Two qubits with YY coupling, and two modes with bond and longitudinal coupling

With Pauli matrices X, Y, Z and untruncated oscillators a and b, in units of a's quantum,
H = Z₁ + Z₂ − 0.25Y₁Y₂ + a†a + 0.5b†b + 0.5Y₁Y₂(a + a†) + 0.6(Z₁ + Z₂)(b + b†).
Bound the ground energy E from below, by sums of squares and by constraints on the ground state's moments.

Bounds are rounded outwards (lower ones down, upper ones up). Gaps and percentages come from the printed numbers, unless stated otherwise.

H is real and commutes with Z₁Z₂ and the relabelling (2 → 1, 1 → 2). A Ritz state with up to 25 quanta gives E ≤ −4.90011066, which is S ≈ 2.88 below the uncoupled level at −2.016. Dropping the squares A†A with A = 0.5Y₁Y₂ + a and 0.5A†A with A = 1.2(Z₁ + Z₂) + b leaves −1.69 + Z₁ + Z₂ − 0.25Y₁Y₂ − 1.44Z₁Z₂, so E ≥ −5.1456, a gap of 0.085 S.

Any other squares A†A may be dropped too, if what remains acts on the qubits alone. Letting A combine a, a†, b, b† and qubit operators of the same symmetry gives −4.9377, closing 85% of that gap. Further terms in A, the best pair first, with the runners-up in brackets:
X₁X₂a and X₁X₂a†: −4.9049, 98% closed (in their place, the pair with Y₁Y₂a would reach about −4.9049 and that with X₁X₂b −4.9051).

Pruned and rounded, such a certificate is H = R + Σ Qᵢⱼvᵢ†vⱼ, with Q positive semidefinite and given by its lower triangle:
v = (1, Z₁ + Z₂, X₁X₂, i(X₁Y₂ + Y₁X₂), Y₁Y₂, Z₁Z₂, b, b†, X₁X₂a, X₁X₂a†),
Q = [0.409; 0.148, 0.931; −0.087, −0.077, 0.31; 0.081, 0.106, −0.042, 0.048; 0.061, 0.077, 0.231, 0.042, 0.309; −0.121, 0.268, −0.064, 0.084, 0.089, 0.671; −0.016, 0.591, 0.008, 0.009, −0.008, 0.016, 0.493; 0.016, 0.009, −0.008, 0.009, 0.008, −0.016, 0, 0.007; 0.027, −0.115, −0.014, 0.018, 0.014, −0.465, 0.003, 0.066, 0.984; −0.027, −0.115, 0.014, −0.018, −0.014, −0.035, −0.066, −0.003, 0, 0.016].
Expanding reproduces H's terms with oscillators, for example:
Z₁b: 0.591 + 0.009 = 0.6
Y₁Y₂a: 0.465 + 0.035 = 0.5
a†a: 0.984 + 0.016 = 1
b†b: 0.493 + 0.007 = 0.5
a: −0.014 + 0.014 = 0
b: −0.016 + 0.016 = 0
Z₁a: −0.018 + 0.018 = 0
X₁X₂a: 0.027 − 0.027 = 0
iX₁Y₂a: −0.115 + 0.115 = 0
Z₁Z₂a: −0.014 + 0.014 = 0
What remains is R = −3.68 − 0.072X₁X₂ − 0.076Y₁Y₂ − 1.254Z₁Z₂, whose lowest eigenvalue gives E ≥ −4.938. This short version closes 85% of the first gap.

Allowing every A that is linear in the oscillators is the same as minimizing ⟨H⟩ over moments of degree 2 with all ⟨A†A⟩ ≥ 0, and gives −4.9001145. An eigenstate also has ⟨[H, O]⟩ = 0, which that optimum violates. Of the most violated cases, these four gain most, with shares from unrounded bounds:
[H, Z₁b] = −0.6 − 0.6Z₁Z₂ − 0.5Z₁b − 0.5iX₁Y₂b + i(X₁Y₂ab + X₁Y₂a†b) has the mean −4.8e-4. Imposed alone, it closes 9.1% of what is left.
[H, X₁X₂b] = 0.6i(X₁Y₂ + Y₁X₂) − 0.5X₁X₂b + 2i(X₁Y₂b + Y₁X₂b) + 1.2i(X₁Y₂b² + X₁Y₂b†b + Y₁X₂b² + Y₁X₂b†b) has the mean 0.0039. Imposed alone, it closes 8.7% of what is left.
[H, Y₁Y₂b] = −0.6i(X₁Y₂ + Y₁X₂) − 2i(X₁Y₂b + Y₁X₂b) − 0.5Y₁Y₂b − 1.2i(X₁Y₂b² + X₁Y₂b†b + Y₁X₂b² + Y₁X₂b†b) has the mean −0.0039. Imposed alone, it closes 8.7% of what is left.
[H, Y₁Y₂a] = −0.5 − 2i(X₁Y₂a + Y₁X₂a) − Y₁Y₂a − 1.2i(X₁Y₂ab + X₁Y₂b†a + Y₁X₂ab + Y₁X₂b†a) has the mean 0.0013. Imposed alone, it closes 2.6% of what is left.
A ground state has ⟨O†[H, O]⟩ ≥ 0 as well, since O cannot lower its energy. The cases that limit the fourth moments are
O = a²: ⟨Y₁Y₂a†²a + 2a†²a²⟩ ≤ 0.
O = ab: ⟨0.6(Z₁a†b†a + Z₂a†b†a) + 0.5Y₁Y₂a†b†b + 1.5a†b†ab⟩ ≤ 0.
O = b²: ⟨1.2(Z₁b†²b + Z₂b†²b) + b†²b²⟩ ≤ 0.

In the table O runs over the products whose commutator fits the degree, and ⟨Oᵢ†[H, Oⱼ]⟩ is a positive matrix. A row keeps the bound from a subset of its constraints if that came out higher.
constraints | moments | lower bound | gap/S | time
degree 2: squares | 50 | −4.9001145 | 1.3e-6 | 20 ms
and [H, O] | 50 | −4.9001127 | 7.1e-7 | 20 ms
and O†[H, O] | 50 | −4.9001127 | 7.1e-7 | 50 ms
degree 4: squares alone | 221 | −4.9001144 | 1.3e-6 | 0.1 s
and O†[H, O] for O = a², ab, b² | 221 | −4.90011083 | 5.9e-8 | 0.2 s
and [H, O] | 221 | −4.90011075 | 3.1e-8 | 0.2 s
and O†[H, O] | 221 | −4.90011075* | 3.1e-8 | 0.4 s
*Proved, but the solver was too inaccurate to tell whether these constraints give more.
Squares of degree 4 alone gain nothing beyond numerical accuracy, as their quartic terms cannot cancel. The solver's residuals are bounded with the ground state's ‖aᵏψ‖ ≤ 0.5ᵏ and ‖bᵏψ‖ ≤ 2.4ᵏ, which follow from taking those powers for O. Maximizing ⟨H⟩ under the last row's constraints gives E ≤ −4.888 with no trial state.

With ⟨H⟩ held below the Ritz bound, the sixth row encloses these moments of the equal mixture of ground states:
moment | first row's optimum (uncertified) | proved
⟨Z₁⟩ | −0.997 | [−0.9974, −0.9973]
⟨Y₁Y₂⟩ | 0.035 | [0.0352, 0.0353]
⟨Z₁b⟩ | −2.388 | [−2.3877, −2.3876]
⟨Y₁Y₂a⟩ | −0.033 | [−0.0326, −0.0325]
⟨a²⟩ | 0.016 | [0.0162, 0.0163]
⟨a†a⟩ | 0.002 | [0.0015, 0.0016]
⟨b†b⟩ | 5.729 | [5.7294, 5.7295]